Searching for the best lower bound from a fixed number of operators: one C–N π bond and one C–O σ bond of cyanic acid with its O–C bond stretched to 2.05 Å

Cyanic acid (CHNO, SMILES OC#N), with its O–C bond stretched from 1.28 to 2.05 Å. Bond lengths in Å: C–N 1.14. We keep 4 electrons in 4 atom-centred combinations of RHF/cc-pVDZ orbitals, and freeze the other 18. They are 1 = p(O→C), 2 = sp(C→O), 3 = p(C), 4 = p(N).

Let a_p and b_p remove an up and a down electron from orbital p, and E_pq = a_p†a_q + b_p†b_q. Then H = Σ h_pq E_pq + ½ Σ (pq|rs) (E_pq E_rs − δ_qr E_ps) is defined by these rounded integrals, with h_pq = h_qp and (pq|rs) = (qp|rs) = (rs|pq). Any others are set to zero. That can drop small repulsion integrals, apart from their mean field, which we add to h. With that and the rounding, this H is only a model of the active space. Energies are in millihartree.
h11 = −1429, h22 = −1840, h33 = −1598, h44 = −1381, h12 = −132, h13 = 1, h14 = −3, h23 = −1, h34 = −186
(11|11) = 808, (11|22) = 353, (11|33) = 269, (11|44) = 179, (22|22) = 712, (22|33) = 576, (22|44) = 320, (33|33) = 636, (33|44) = 387, (44|44) = 752
(12|12) = 8, (23|23) = 70, (24|24) = 4, (34|34) = 8
(11|12) = −22, (11|23) = 2, (11|34) = −7, (22|34) = −18, (33|12) = −6, (33|13) = 2, (33|23) = 4, (33|34) = −4, (44|12) = −7, (44|34) = −9
(23|24) = −11

E₀ is the lowest energy of this finite-basis H for N↑ = 2 up and N↓ = 2 down electrons. Write u_p = a_p†a_p and d_p = b_p†b_p for the occupations. ⟨H⟩ is linear in the moments, the expectation values of normal-ordered products, which make up the reduced density matrices (RDMs). As H is real, we can take the state to be real, so that a product and its adjoint have the same moment. We also average every state over exchanging up and down, so that ⟨d1⟩ = ⟨u1⟩ and so on. Minimizing ⟨H⟩ over all values of the moments that meet a chosen set of necessary conditions is a semidefinite program, and gives a lower bound (the variational 2-RDM method, or bootstrap).

The N-representability conditions that we impose are:
- Sum rules: ⟨(N↑ − 2)X⟩ = ⟨(N↓ − 2)X⟩ = 0, where X is 1, a_p†a_q or b_p†b_q.
- The square O†O has ⟨O†O⟩ ≥ 0 for every real combination O of the operators in a chosen basis, so that their moment matrix ⟨A†B⟩ is positive semidefinite. It has a block for each way of changing N↑ and N↓, up to exchanging them: a†a (with b†b and 1), a†b, aa, ba, a†a†, a†b†, a and a†. Complete blocks give the P (pair), Q (hole pair) and G (particle–hole) conditions.

For a cubic operator O, the three-body terms cancel in the anticommutator {O†, O} = O†O + OO†, which we take as its square. So ⟨{O†, O}⟩ ≥ 0 is one more condition on the same moments (Erdahl). Cubic operators in the basis get blocks of their own, with entries ⟨{A†, B}⟩. The blocks are a†aa (with b†ba) and b†aa, which if complete give the T2 condition, and aaa and baa, which give T1.

This H is small enough to diagonalize, so we do that first. To make a trial state, we take the main kets of the exact lowest state, and optimize and round their amplitudes. This trial state, which we don't normalize, gives an upper bound. In its kets, pq creates the singlet pair a_p†b_q† + a_q†b_p†, and pp creates a_p†b_p†.
ψ = 100|12 34⟩ + 71|12 44⟩ + 61|12 33⟩ + 53|22 34⟩ + 49|11 34⟩ + 46|22 44⟩ + 35|11 33⟩ + 33|11 44⟩ + 31|22 33⟩ + 12|14 23⟩ − 3|33 44⟩ − |11 22⟩
Its energy is U ≈ −4657.438, and its correlation energy, counted from the determinant of its most occupied natural orbitals, is 91. The orbitals hold 0.98, 1.02, 0.95 and 1.05 electrons. By the gap we mean U minus the lower bound, and by a gain or loss a rise or fall of the lower bound. We also use E₀ to judge our progress and decide when to stop.

We start with every linear and quadratic operator in the basis. The bound is then −4661.02.

We may add 7 operators, and want the smallest gap. We first choose them greedily. At each step we look for single operators or small groups that would rule out the current minimizer, and shortlist them, mainly by cheap estimates that use ψ. We try each candidate by solving again, and keep the one that raises the bound most per operator. Those that we show or work through are picked afterwards: the winner, and a sample that favours large gains and violations. Choices are made before rounding, and ties or very near ties are broken arbitrarily. Gains, losses and computed bounds follow from the rounded gaps, so a very small gain or loss shows as zero. Moments, matrix entries, weights and other diagnostics are each rounded from unrounded values, so they can disagree in the last digits, or show as zero when small. Numbers are computed in floating point unless they are called proved. Proved bounds are rounded outwards, and the windows between them come from the printed numbers, as do percentages. By the minimizer we mean the optimal moments, taken near their analytic centre if they aren't unique.

The dual solution is a certificate: it writes ⟨H⟩ as the bound plus nonnegative terms, such as weighted squares. A term's slack is its value in ψ, so the slacks add up to the gap and show where the bound, or ψ, falls short. In a tight certificate, an operator's square can therefore have a large weight only if the operator nearly annihilates ψ. A certificate's split into squares isn't unique, so squares that we quote in different places can come from different splits. If a square averages to −v at the minimizer, forcing it up to zero should raise the bound by about kv²/2, where k is its stiffness. A new operator often gains more than that, since it allows other squares too. One extra solve gives the stiffness of every square: 1/k = gᵀ(∇²Φ)⁻¹g, where g is the gradient of that average with respect to the independent moments, and Φ = −μ Σ log det is the interior-point solver's barrier, summed over the blocks and scalar inequalities, at the central path's point with μ = gap/200.

Step 1. The gap is 3.58. We try 22 candidates, and show 10.
Terms with most slack, taking at most one from each block: the square of a1†a4 + b1†b4 + 0.85 a2†a3 + 0.85 b2†b3 + … with weight 22 has 1.3; the square of a1†b2 − 0.84 a3†b3 + 0.79 a3†b4 − 0.48 a2†b1 + … with weight 67 has 0.30; the square of b4a4 − 0.37 b3a3 − 0.26 b4a3 − 0.26 b3a4 + … with weight 180 has 0.29.
The off-diagonal moments that lower the minimizer's energy most, relative to ψ, are ⟨a2†b3†b2a3⟩ = −0.036 (−0.031 in ψ; coefficient 140 in ⟨H⟩, counting every term with this moment) and ⟨a2†b2†b4a3⟩ = 0.017 (0.002 in ψ; coefficient −44 in ⟨H⟩).
add | lowest eigenvector of the enlarged matrix | eigenvalue −v | eigenvector's square in ψ | k | kv²/2 | gain
b2†a2a1, b3†a3a1, b3†a4a2 | 0.9 b2†a2a1 − 0.3 b3†a3a1 + 0.3 b3†a4a2 | −0.0064 | 0.00064 | 74000 | 1.5 | 1.12
b2†a3a1, b2†a4a2, b3†a4a3 | 0.8 b3†a4a3 + 0.5 b2†a3a1 − 0.4 b2†a4a2 | −0.0075 | 0.00070 | 70000 | 2.0 | 1.27
b2†a3a1, b4†a2a1 | b4†a2a1 + 0.1 b2†a3a1 | −0.0024 | 0.0019 | 110000 | 0.32 | 0.47
b2†a4a2, b3†a4a3 | b3†a4a3 − 0.1 b2†a4a2 | −0.0029 | 0.0016 | 78000 | 0.33 | 0.35
b3a2a1, b2a3a1 | b3a2a1 + 0.1 b2a3a1 | −0.0029 | 0.0016 | 78000 | 0.33 | 0.35
b3a2a1, b2a3a1, b2a4a2 | 0.8 b3a2a1 − 0.5 b2a4a2 + 0.4 b2a3a1 | −0.0075 | 0.00070 | 70000 | 2.0 | 1.27
b4a2a1, b1a3a1, b1a4a2 | 0.8 b4a2a1 + 0.5 b1a3a1 − 0.4 b1a4a2 | −0.0068 | 0.00075 | 29000 | 0.67 | 0.39
b3a3a1, b3a4a2, b2a4a3 | 0.9 b2a4a3 + 0.3 b3a4a2 − 0.3 b3a3a1 | −0.0064 | 0.00064 | 74000 | 1.5 | 1.12
b2a4a2, b4a4a3 | b4a4a3 − 0.1 b2a4a2 | −0.0024 | 0.0019 | 110000 | 0.32 | 0.47
b3a4a2, b2a4a3 | b2a4a3 + 0.1 b3a4a2 | −0.0035 | 0.0011 | 84000 | 0.51 | 0.55
We keep b2†a3a1, b2†a4a2 and b3†a4a3. To see why b2†a3a1 and b2†a4a2 go together, note that (b2†a3a1)†|22 44⟩ = (b2†a4a2)†|12 34⟩. These kets have amplitudes 46 and 100 in ψ, so they cancel in the adjoint of b2†a3a1 − 0.46 b2†a4a2. Its square averages to 0.014 in ψ, against 0.12 for b2†a3a1 alone. The new certificate has b2†a4a2 in the square of b3†a4a3 + 0.54 b2†a3a1 − 0.42 b2†a4a2, with weight 243.

Step 2. The gap is 2.310. We try 28 candidates, and show 9.
Slack in each block or other part of the certificate, leaving out any that rounds to zero: a†a 0.74, a†b 0.53, ba 0.42, a†b† 0.40, b†aa 0.22.
Terms with most slack: the square of a4†b2 − 0.96 a3†b1 + 0.91 a1†b3 − 0.85 a2†b4 + … with weight 15 has 0.33; the square of u1 + d1 + 0.25 u2 − 1.23 + … with weight 388 has 0.32; the square of b4a4 − 0.77 b3a3 − 0.16 b2a2 − 0.14 b4a3 + … with weight 147 has 0.27.
(a) The minimizer has ⟨d3a3†a4⟩ = 0.209 (0.214 in ψ; coefficient −16 in ⟨H⟩) and ⟨u3d4⟩ = 0.3297 (0.3322 in ψ). For A = b4a4a3 and B = b3a4a3,
⟨{A†, A}⟩ = 1 − ⟨u3⟩ − 2⟨u4⟩ + ⟨u3u4⟩ + ⟨u3d4⟩ + ⟨u4d4⟩ = −0.0003
⟨{A†, B}⟩ = −⟨a3†a4⟩ + ⟨d3a3†a4⟩ + ⟨d4a3†a4⟩ = −0.0032, ⟨{B†, B}⟩ = 1 − 2⟨u3⟩ − ⟨u4⟩ + ⟨u3u4⟩ + ⟨u3d3⟩ + ⟨u3d4⟩ = 0.001
So O = A + 0.8B has ⟨{O†, O}⟩ = −0.0048, against 0.00024 in ψ.
Adding b3a4a3 and b4a4a3 would give the enlarged matrix the lowest eigenvalue −0.0029, whose eigenvector's square has stiffness 180000, which suggests a gain of 0.76. They gain 0.589, and separately they gain 0.000 and 0.043.
(b) The minimizer has ⟨u2d4⟩ = 0.303 (0.291 in ψ) and ⟨u2d2⟩ = 0.134 (0.126 in ψ). For A = b2†a4a2, B = b1†a4a1 and C = b2†a3a1,
⟨{A†, A}⟩ = ⟨u2⟩ + ⟨u2u4⟩ − ⟨u2d2⟩ − ⟨u2d4⟩ = 0.3386
⟨{A†, B}⟩ = −⟨a1†b2†b1a2⟩ = −0.3791, ⟨{B†, B}⟩ = ⟨u1⟩ + ⟨u1u4⟩ − ⟨u1d1⟩ − ⟨u1d4⟩ = 0.424
⟨{A†, C}⟩ = ⟨a1†a3†a4a2⟩ = 0.2062, ⟨{B†, C}⟩ = −⟨a1†b3†b4a2⟩ = −0.2231, ⟨{C†, C}⟩ = ⟨u2⟩ + ⟨u1u3⟩ − ⟨u1d2⟩ − ⟨u2d3⟩ = 0.132
So O = A + 0.65B − 0.5C has ⟨{O†, O}⟩ = −0.0033, against 0.00082 in ψ.
Adding b1†a4a1 would give eigenvalue −0.0027 and stiffness 68000, so we expect 0.25. It gains 0.208.
Gains from other candidates: b1†a4a3 → 0.097; b1†a4a3 and b2†a4a3 → 0.587; b2†a3a2 → 0.178; b3†a2a1 and b4†a2a1 → 0.947; b4†a2a1 → 0.339; b4†a4a3 → 0.098; b1a2a1 and b2a2a1 → 0.555.
We keep b3†a2a1 and b4†a2a1. The new certificate has b3†a2a1 in the square of b4†a2a1 + 0.62 b3†a2a1 + 0.2 b2†a3a1 − 0.13 b2†a4a2, with weight 278.

Step 3. The gap is 1.363. We try 26 candidates, and show 9.
Off the diagonal, the energy is lowered most by ⟨a2†b2†b3a3⟩ = −0.006 (−0.003 in ψ; coefficient 140 in ⟨H⟩), ⟨a1†a4⟩ = 0.007 (0.000 in ψ; coefficient −12 in ⟨H⟩) and ⟨a2†b2†b4a3⟩ = 0.0033 (0.0016 in ψ; coefficient −44 in ⟨H⟩).
The minimizer has ⟨u1d3⟩ = 0.257 (0.253 in ψ) and ⟨u1u3⟩ = 0.2161 (0.2183 in ψ). For A = b3†a3a1 and B = b4†a4a1,
⟨{A†, A}⟩ = ⟨u3⟩ + ⟨u1u3⟩ − ⟨u1d3⟩ − ⟨u3d3⟩ = 0.2932
⟨{A†, B}⟩ = −⟨a3†b4†b3a4⟩ = −0.3309, ⟨{B†, B}⟩ = ⟨u4⟩ + ⟨u1u4⟩ − ⟨u1d4⟩ − ⟨u4d4⟩ = 0.3713
So O = A + 0.9B has ⟨{O†, O}⟩ = −0.0017, against 0.00087 in ψ.
Adding b3†a3a1 and b4†a4a1 would give eigenvalue −0.0010 and stiffness 180000, so we expect 0.090. They gain 0.153, and separately they gain 0.020 and 0.019.
Other candidates:
add | eigenvector | −v | in ψ | k | kv²/2 | gain
b2†b4a3, b2†b3a4 | 0.7 b2†b3a4 − 0.7 b2†b4a3 | −0.00010 | 0.00068 | 140000 | 0.001 | 0.000
b1†a4a1 | 0.8 b2†a4a2 + 0.5 b1†a4a1 − 0.3 b2†a3a1 − 0.2 b3†a4a3 + … | −0.0015 | 0.00028 | 140000 | 0.16 | 0.107
b1†a4a2 | 0.6 b3†a2a1 + 0.5 b3†a4a3 − 0.4 b4†a2a1 − 0.08 b1†a4a2 + … | −0.00077 | 0.00038 | 230000 | 0.068 | 0.115
b1†a4a3 | 0.9 b1†a4a3 + 0.3 b3†a2a1 + 0.3 b3†a4a3 − 0.2 b4†a2a1 + … | −0.00025 | 0.00033 | 200000 | 0.006 | 0.033
b2†a3a2 | 0.7 b4†a2a1 − 0.5 b3†a4a3 − 0.4 b3†a2a1 − 0.05 b2†a3a2 + … | −0.00083 | 0.00032 | 280000 | 0.10 | 0.191
b4†a3a2 | 0.8 b4†a2a1 + 0.4 b3†a2a1 + 0.3 b3†a4a3 + 0.021 b4†a3a2 + … | −0.000069 | 0.00025 | 3900000 | 0.009 | 0.017
b1a2a1 | b1a2a1 | −0.00010 | 0.00014 | 1400000 | 0.007 | 0.008
b4a3a2, b3a4a2 | 0.7 b3a4a2 − 0.7 b4a3a2 | −0.00094 | 0.00053 | 290000 | 0.13 | 0.123
We keep b2†a3a2, which takes two electrons from sp(C→O) and p(C) and puts one into sp(C→O).

Step 4. The gap is 1.172. We try 18 candidates, and show 8.
Terms with most slack: the square of u1 + d1 + 0.29 a2†a1 − 0.73 + … with weight 270 has 0.25; the square of a1†b4† + a4†b1† + 0.93 a2†b3† + 0.93 a3†b2† + … with weight 15 has 0.17.
(a) The minimizer has ⟨u1d3⟩ = 0.257 (0.253 in ψ) and ⟨a1†b4†b3a2⟩ = 0.174 (0.179 in ψ; coefficient 0 in ⟨H⟩). For A = b2†a3a1, B = b1†a3a2, C = b2†a4a2 and D = b2†a3a2,
⟨{A†, A}⟩ = ⟨u2⟩ + ⟨u1u3⟩ − ⟨u1d2⟩ − ⟨u2d3⟩ = 0.12743
⟨{A†, B}⟩ = −⟨a1†b1†b2a2⟩ = −0.11254, ⟨{B†, B}⟩ = ⟨u1⟩ − ⟨u1d2⟩ − ⟨u1d3⟩ + ⟨u2u3⟩ = 0.1019
⟨{A†, C}⟩ = ⟨a1†a3†a4a2⟩ = 0.2034, ⟨{B†, C}⟩ = −⟨a1†b4†b3a2⟩ = −0.1737, ⟨{C†, C}⟩ = ⟨u2⟩ + ⟨u2u4⟩ − ⟨u2d2⟩ − ⟨u2d4⟩ = 0.3450
⟨{A†, D}⟩ = ⟨u3a1†a2⟩ − ⟨d2a1†a2⟩ = −0.0227, ⟨{B†, D}⟩ = ⟨a1†a2⟩ − ⟨d2a1†a2⟩ − ⟨d3a1†a2⟩ = 0.0013, ⟨{C†, D}⟩ = ⟨u2a3†a4⟩ − ⟨d2a3†a4⟩ = 0.002, ⟨{D†, D}⟩ = ⟨u2⟩ + ⟨u2u3⟩ − ⟨u2d2⟩ − ⟨u2d3⟩ = 0.42
So O = A + 0.7B − 0.25C + 0.05D has ⟨{O†, O}⟩ = −0.00072, against 0.00061 in ψ.
Adding b1†a3a2 would give eigenvalue −0.00090 and stiffness 190000, so we expect 0.077. It gains 0.078.
(b) The minimizer has ⟨u2d4⟩ = 0.295 (0.291 in ψ) and ⟨a1†b2†b4a3⟩ = 0.011 (0.006 in ψ; coefficient 0 in ⟨H⟩). For A = b4†a2a1, B = b1†a4a2 and C = b2†a3a2,
⟨{A†, A}⟩ = ⟨u4⟩ + ⟨u1u2⟩ − ⟨u1d4⟩ − ⟨u2d4⟩ = 0.00038
⟨{A†, B}⟩ = ⟨a1†b1†b4a4⟩ = −0.0033, ⟨{B†, B}⟩ = ⟨u1⟩ − ⟨u1d2⟩ − ⟨u1d4⟩ + ⟨u2u4⟩ = 0.127
⟨{A†, C}⟩ = ⟨a1†b2†b4a3⟩ = 0.0112, ⟨{B†, C}⟩ = −⟨a1†b3†b4a2⟩ = −0.219, ⟨{C†, C}⟩ = ⟨u2⟩ + ⟨u2u3⟩ − ⟨u2d2⟩ − ⟨u2d3⟩ = 0.421
So O = A − 0.2B − 0.13C has ⟨{O†, O}⟩ = −0.00041, against 0.00035 in ψ.
Adding b1†a4a2 would give eigenvalue −0.00065 and stiffness 250000, so we expect 0.053. It gains 0.079.
Gains from other candidates: b1†a3a1 → 0.018; b1†a4a1 → 0.102; b1†a4a3 → 0.015; b2†a4a1 → 0.046; b4†a3a2 → 0.023; b4†a4a2 → 0.020.
We keep b1†a4a1, which takes two electrons from p(O→C) and p(N) and puts one into p(O→C). Note that b2†a4a2|12 34⟩ = −b1†a4a1|12 34⟩ and b2†a4a2|14 23⟩ = b1†a4a1|12 34⟩. In ψ, |12 34⟩ and |14 23⟩ have amplitudes 100 and 12, so they cancel in b2†a4a2 + 0.88 b1†a4a1. Its square averages to 0.0018 in ψ, against 0.35 for b2†a4a2 alone. The new certificate has b1†a4a1 in the square of b2†a4a2 + 0.69 b1†a4a1 − 0.49 b4†a2a1 − 0.43 b2†a3a1 + …, with weight 56.

With 7 operators added, the bound is −4658.508 and the gap is 1.070.

Later choices can make earlier ones redundant, so we next try swaps. We take out each of the added operators in turn, try up to 20 likely others in its place, and list the best of them. For up to seven rounds we make the best swap, unless it gains very little. After the first round, a table may show only the best swap and a random sample of the others.

Swap 1. The gap is 1.070.
take out | gap without it | put in | gap then
b1†a4a1 | 1.172 | b1†a4a2 | 1.093
b2†a3a1 | 2.353 | b1†a3a2 | 1.940
b2†a3a2 | 1.256 | b1†a3a1 | 1.089
b2†a4a2 | 2.563 | b1†a3a2 | 2.428
b3†a2a1 | 1.674 | b4†a4a3 | 1.331
b3†a4a3 | 2.586 | b1†a3a2 | 2.276
b4†a2a1 | 1.909 | b4†a4a3 | 1.542
These swaps would gain very little, if anything, so we stop.

A greedy search favours the blocks that it has already opened. So for each block that lacks more than 4 operators at the start, we also try filling it first, and using the others only once it stops gaining. In both stages we undo any last steps that gain little per operator. These are the operators picked, with the gap after each:
Block a†aa first: u3a2, d3a2, b3†b2a3, b4†b1a3 and b4†b2a4 → 2.839; d2a2 → 2.768; b3†b1a4 → 2.705.
Block b†aa first: we end with the same operators as the greedy search.
Block baa first: b3a2a1, b2a3a1 and b2a4a2 → 2.310; b3a4a3 and b4a4a3 → 1.363; b2a4a1 → 1.172; b1a3a2 → 1.070.
We also try a beam search, with a tighter shortlist. It extends each basis by only its most promising candidates, and keeps the best four such bases of each size, counting those with equal gaps as one. It picks these, with the gap after each: b2†a2a1, b3†a3a1 and b3†a4a2 → 2.464; b1†a4a3 and b2†a4a3 → 1.485; b3†a3a2 and b4†a3a2 → 0.959.

We can also work downwards, by completing blocks and then repeatedly dropping the new operators that the certificate needs least, until few enough are left:
blocks completed | new operators | gap with them all | left after pruning | gap
a†aa | 88 | 0.107 | u1a3, u2a3, u4a3, d1a3, d1a4, b2†b3a2, d2a3 | 3.32
b†aa | 24 | 0.254 | b1†a3a1, b1†a4a2, b1†a4a3, b2†a2a1, b2†a3a1, b2†a4a1, b3†a3a1 | 2.252
baa | 24 | 0.254 | b1a2a1, b1a3a1, b2a3a2, b1a4a2, b2a4a2, b3a4a2, b2a4a3 | 2.252
all | 140 | 0.106 | u3a2, a3†a4a2, a4†a3a2, u4a2, d3a2, b3†b2a3, d4a2 | 3.14

The best choice that we kept is b1†a4a3, b2†a2a1, b2†a4a3, b3†a3a1, b3†a3a2, b3†a4a2 and b4†a3a2, with a gap of 0.959 against the greedy 1.070. It has 0 operators in common with the greedy choice.

Completing every cubic block would leave a gap of 0.106.

The sum-of-squares certificate for the conditions that we chose, rounded to rational numbers and verified in exact arithmetic, proves E₀ ≥ −4658.398. These are some of its main squares:
weight | operator | slack
339 | a2†b2† + 0.32 a1†b2† + 0.32 a2†b1† + 0.21 a1†b1† + … | 0.10
300 | d2 + 0.89 d3 + 0.87 u2 − 2.29 + … | 0.10
148 | u1 + 0.6 d1 + 0.58 u3 − 1.18 + … | 0.10
89 | u3 + 0.71 u2 − 0.66 d1 + 0.64 a4†a3 + … | 0.09
33 | d1 − 0.86 b1†b2 + 0.76 a1†a2 − 1.16 + … | 0.08
235 | b2†a2a1 + 0.63 b3†a4a2 + 0.39 b4†a3a2 − 0.31 b3†a3a1 + … | 0.04
Note that d1|12 34⟩ = u2|12 34⟩. So this ket of ψ is annihilated by d1 − u2. Its square averages to 0.23 in ψ, against 0.49 for d1 alone.
The operator d1 − b1†b2 takes an electron from the antibonding combination of p(O→C) and sp(C→O), φ1 − φ2 (where φ_p is orbital p), which holds only 0.08 down electrons. So its square averages to only 0.16 in ψ, against 0.49 for d1 alone.
Note that b4†a3a2|12 33⟩ = −b3†a4a2|12 44⟩. These kets have amplitudes 61 and 71 in ψ, so they cancel in b4†a3a2 + 0.86 b3†a4a2. Its square averages to 0.0062 in ψ, against 0.16 for b4†a3a2 alone.

With the trial state, we have proved −4658.398 ≤ E₀ ≤ −4657.438, a window of 0.960, or 1.1% of ψ's correlation energy. Our earlier diagonalization gave E₀ ≈ −4657.518, so the lower bound is off by 0.880 and the upper by 0.080.